A bulk donor with Weyl spin–orbit coupling, in a Zeeman field

In effective atomic units, H = ½p² + 1.5σ·p − 0.05σ_z − 1/r, with Pauli matrices σ. Enclose E, the lowest level with J_z = L_z + σ_z/2 = −1/2, in the 3D continuum.

Bounds, including intermediate ones, are rounded outwards (lower ones down, upper ones up). Gaps and percentages come from the printed numbers.

Without the attraction, H₀ has the lowest band ½p² − √((1.5p_x)² + (1.5p_y)² + (1.5p_z − 0.05)²). At its minimum the spin lies along the field, and the energy is E₀ = −1.5²/2 − 0.05 = −1.175.

Absorbing the coupling into a matrix gauge field costs at most (2.25 + 2.25 + 2.25)/2, so the diamagnetic inequality gives E ≥ −0.5 − 3.375 − 0.05 = −3.925. Giving 0.195p² to the attraction puts its lowest level in this sector, n = 1, at −0.5/0.39. Then the band of H₀ − 0.195p² starts at −1.5²/1.22 − 0.05 ≥ −1.895. Together, E ≥ −3.178. From above, the trial function e^(−λr) with nℓ, m, spin = 1s, 0, ↓ has ⟨H⟩ = 0.5λ² − λ + 0.05, and λ = 1 gives E ≤ −0.45.

To prove E ≥ ε, show that H − ε has no negative eigenvalue. For a share t of the kinetic energy, write H − ε = [t(p² + λ²)/2 − 1/r] + W. The bracket is diagonal in the Sturmians, which are Coulomb functions with the common exponent λ and ⟨1/r⟩ = 1, here times i^ℓ. Its entries are tλn − 1, with n = radial nodes + ℓ + 1, so only the first few are negative. If W ≥ 0, then W ≥ WP(PWP)⁻¹PW for any projector P (Aronszajn), and with P on a few Sturmians that leaves a finite matrix. For one function φ, with w = ⟨s, Wφ⟩ on each Sturmian s, the determinant changes sign, so that one negative eigenvalue is lifted, if ⟨φ, Wφ⟩ + Σw²/(tλn − 1) < 0. Sturmians left out of a table have w = 0.

Take t = 0.332, λ = 2.2 and ε = −2.55. Then the band of H₀ − 0.166p² starts at −1.5²/1.336 − 0.05 ≥ −1.73414. That is at least ε + tλ²/2 = −1.74656, so W ≥ 0. For the single Sturmian φ with nℓ, m, spin = 1s, 0, ↓,
  Wφ = [1.4696/r + 0.13 + 1.5σ·p − 0.05σ_z]φ.
The table has each operator's element between s and φ at λ = 1. By scaling, w is their sum with the weights 0.13/2.2 ≈ 0.059091, 1.5 and −0.05/2.2 ≈ −0.022727, plus 1.4696 for s = φ.
s (nℓ, m, spin) | overlap | σ·p | σ_z | w | tλn − 1 | w²/(tλn − 1)
1s, 0, ↓ | 1 | 0 | −1 | 1.5514 | −0.2696 | −8.9275
2s, 0, ↓ | −√2/2 | 0 | √2/2 | −0.057854 | 0.4608 | 0.00726
2p, 0, ↓ | 0 | −√2/2 | 0 | −1.0607 | 0.4608 | 2.4416
2p, −1, ↑ | 0 | 1 | 0 | 1.5000 | 0.4608 | 4.8828
The last column and ⟨φ, Wφ⟩ = 1.5514 add up to −0.044 < 0. That lifts the bracket's only negative entry, so E ≥ −2.55.

A mixture φ = Σ c·s does better, at t = 0.35, λ = 1.8 and ε = −2.39. Then the band of H₀ − 0.175p² starts at −1.5²/1.3 − 0.05 = −463/260. That covers ε + tλ²/2 = −1.823. With ⟨X⟩ for ⟨s, Xφ⟩ at λ = 1.8,
  w = ⟨s, Wφ⟩ = 1.17·n·c + 0.77⟨1⟩ + 1.5⟨σ·p⟩ − 0.05⟨σ_z⟩.
s (nℓ, m, spin) | c | ⟨1⟩ | ⟨σ·p⟩ | ⟨σ_z⟩ | w | tλn − 1 | w²/(tλn − 1)
1s, 0, ↓ | 15 | 7.940 | −8.828 | −7.940 | 10.82 | −0.37 | −316.4
2s, 0, ↓ | 1 | −4.781 | 0 | 4.781 | −1.580 | 0.26 | 9.602
2p, 0, ↓ | 4 | 4.4444 | −10.607 | −4.4444 | −2.906 | 0.26 | 32.48
2p, −1, ↑ | −6 | −6.667 | 15.00 | −6.667 | 3.660 | 0.26 | 51.52
3s, 0, ↓ | 0 | −0.6804 | 5.097 | 0.6804 | 7.088 | 0.89 | 56.45
3p, 0, ↓ | 0 | −2.222 | −1.000 | 2.222 | −3.322 | 0.89 | 12.40
3p, −1, ↑ | 0 | 3.333 | 1.414 | 3.333 | 4.521 | 0.89 | 22.97
3d, 0, ↓ | 0 | 0 | 0.2802 | 0 | 0.4203 | 0.89 | 0.20
3d, −1, ↑ | 0 | 0 | −0.3431 | 0 | −0.5147 | 0.89 | 0.30
Here Σ cw = 127.1 and the last column sums to −130.5. Their total is negative, so E ≥ −2.39.

Now P takes all Sturmians with n ≤ N. The upper bound is Rayleigh–Ritz's in the same shells, with its own λ, and both are checked in interval arithmetic.
N | functions | λ | t | lower | upper | gap/binding | seconds, given λ
1 | 1 | 2.2 | 0.332 | −2.55 | −0.4 | 2.0 | 0.01
2 | 4 | 2.2 | 0.29 | −2.37 | −2.12 | 0.23 | 0.009
3 | 9 | 2.2 | 0.279 | −2.288 | −2.220 | 0.063 | 0.01
5 | 25 | 2.2 | 0.27 | −2.2628 | −2.2594 | 0.0031 | 0.01
7 | 49 | 2.2 | 0.27 | −2.261399 | −2.261262 | 1.3e-4 | 0.01
10 | 100 | 2.2 | 0.27 | −2.26134042 | −2.26133946 | 8.8e-7 | 0.02
The binding energy obeys 1.08633946 ≤ E₀ − E ≤ 1.08634042, and relative gaps use its lower end. The earlier lower bounds fall short of the best upper one by 153% (diamagnetic inequality), 84% (shared kinetic energy), 27% (one-function projection) and 12% (mixture).

Perturbation theory from −1/2 adds 0.05 at first order, and −3.375 (ℓ = 1) at second order. Its total, −3.83, is below the best lower bound by 144% of the binding energy.

Keeping only the lowest angular momenta, at N = 7 and the same λ, with t searched afresh:
max ℓ | its weight in ψ at N = 10 (uncertified) | lower | upper
0 | 0.5720 | −2.53 | −0.4
1 | 0.4274 | −2.26169 | −2.26062
2 | 5.9e-4 | −2.261399 | −2.261261
3 | 4.7e-7 | −2.261399 | −2.261262
4 | 2.9e-10 | −2.261399 | −2.261262

The best Ritz function's moments (uncertified), with the first trial's in brackets, are ⟨1/r⟩ ≈ 1.59 (1.00), ⟨r⟩ ≈ 0.875 (1.50), ⟨σ·p⟩ ≈ −1.98 (0) and ⟨σ_z⟩ ≈ −0.393 (−1.00).

Varying a factor on the coupling:
factor | E₀ | binding at least | at most
0.3 | −0.15125 | 0.5582 | 0.5583
0.7 | −0.60125 | 0.8653 | 0.8654
1 | −1.175 | 1.0863 | 1.0864
1.4 | −2.255 | 1.3635 | 1.3636

The sector's lowest level of H + gσ_z is concave in g, and its slope is the mean ⟨σ_z⟩. So the chords between lower bounds at ±g and E ≤ −2.26133946 enclose that mean.
g | lower at g | lower at −g | mean ≥ | ≤
0.01 | −2.26531668 | −2.25746060 | −0.3978 | −0.3878
0.002 | −2.26212802 | −2.26055668 | −0.3943 | −0.3913
0.0002 | −2.26141901 | −2.26126187 | −0.3978 | −0.3879